Zero-point isotope shift between ²⁸Si¹⁴N⁺ and ²⁹Si¹⁴N⁺

The ³Π state of ²⁸Si¹⁴N⁺, not rotating and with electron spin ignored, is modelled in cm⁻¹ on the whole line by

H = −7.96626 d²/dx² + V, V = 27480y² + 2700y³ − 1300y⁴ − 3300y⁵, y = 1 − e⁻ˣ < 1.

Here x = 2.1(r − 1.671) for a bond length r in Å, and the reduced mass 9.33213 u gives the kinetic coefficient K = 7.96626. V was fitted to B3LYP/def2-TZVPP energies from 1.46 to 2.04 Å (rms error 9 cm⁻¹ about its unrounded minimum) and made to keep a single well outside that range; the rounded numbers define H.

For ²⁹Si¹⁴N⁺ (reduced mass 9.44076 u) V is the same and K = 7.87459. With E(K) the lowest eigenvalue, bound Δ = E(7.96626) − E(7.87459), and the rms spread of r in ²⁸Si¹⁴N⁺. All claims are about this model, not about experiment.

Bounds, including derived ones and any figure marked "at least", are rounded outwards (lower ones down, upper ones up). Percentages of Δ come from the printed bounds, and ⟨V⟩ is the printed upper bound less the kinetic energy.

Sturm's theorem gives V ≥ 25580y², a Morse curve, so at each K used below

E(K) ≥ √(25580K) − K/4.

This is 449.4 for ²⁸Si¹⁴N⁺ and 446.8 for ²⁹Si¹⁴N⁺. The state exp(−px − be⁻ˣ) has kinetic energy Kp/2. For ²⁸Si¹⁴N⁺, p = 58.17 and b = 58.6 give 231.6987 and ⟨V⟩ ≈ 234.0762, so E ≤ 465.7749, with energy variance 23.50. For ²⁹Si¹⁴N⁺, p = 58.57 and b = 59 give 230.6074 and ⟨V⟩ ≈ 232.4918, so E ≤ 463.0992, with energy variance 23.63. From V ≥ 25500y², the next levels are at least 1334.2 and 1326.6. Temple's inequality subtracts 23.50/868.43 and 23.63/863.50, leaving the lower bounds 465.7477 and 463.0717.

Subtracting gives −14 ≤ Δ ≤ 19 with the Morse bound, which does not even fix the sign. But H is linear in K, so E(K) is concave, and the slope Δ/0.09167 lies between those of chords reaching a distance h further out on either side, to fictitious masses. Errors in E are then multiplied by 0.09167/h, while curvature costs more as h grows. With h = 4, the Morse formula gives E(11.96626) ≥ 550.2 and E(3.87459) ≥ 313.8, so

(550.2 − 465.7749)/4 ≤ Δ/0.09167 ≤ (463.0992 − 313.8)/4, or 1.9 ≤ Δ ≤ 3.5.

The table repeats this with three grades of bound on E, each also calculated at the fictitious masses. The last multiplies the trial state by a sextic in y (4 ms per mass), which gives [465.7666138, 465.7666142] and [463.0910417, 463.0910421] for the two real ones.

Δ from | Morse | Temple | Temple, 7 functions
subtraction | [−14, 19] | [2.648, 2.704] | [2.6755717, 2.6755725]
h = 4 | [1.9, 3.5] | [2.39, 3.16] | [2.39, 3.16]
h = 1 | [0.9, 4.2] | [2.58, 2.78] | [2.58, 2.78]
h = 0.3 | [−3, 8] | [2.634, 2.718] | [2.642, 2.710]
h = 0.08 | [−17, 22] | [2.629, 2.722] | [2.661, 2.691]
h = 0.02 | [−73, 78] | [2.53, 2.81] | [2.666, 2.686]

With the Morse bound, chords at h = 4 narrow the width from 1230% of Δ to 60%. With Temple's, subtraction (2.1% of Δ) beats the best chords (3.1%, at h = 0.3). With 7 functions, subtraction (3.0×10⁻⁵% of Δ) beats the best chords (0.75%, at h = 0.02). The table's best ends give 2.6755717 ≤ Δ ≤ 2.6755725 cm⁻¹. The harmonic rule √27480·(√7.96626 − √7.87459) = 2.69981 is too high by at least 0.024; less the Morse term 0.09167/4 it is 2.67689, too high by at least 0.0013.

The slope dE/dK is ⟨−d²/dx²⟩. Chords to K = 7.96626 ± 0.008, with 11 functions, put it between 29.0946 and 29.1095, so Heisenberg's inequality gives Var x ≥ 1/(4·29.1095). In the other direction, the sum rule Σₙ(Eₙ − E₀)|x₀ₙ|² = 7.96626 gives Var x ≤ 7.96626/(E₁ − E₀). From V ≥ 25500y², E₂ ≥ 2203, and Lehmann's method with 10 functions proves E₁ − E₀ ≥ 920.709. Dividing by the scale 2.1 Å⁻¹, the rms spread of r in ²⁸Si¹⁴N⁺ lies in [4.412, 4.430] pm. A grid solution has 4.421 pm, with 0.72% of the sum rule beyond n = 1 (both uncertified). The harmonic value 4.3936 pm is too low by at least 0.018 pm.

Gaps and ratios use the printed bounds unless stated. Intermediate decimals and uncertified values are each rounded from full precision.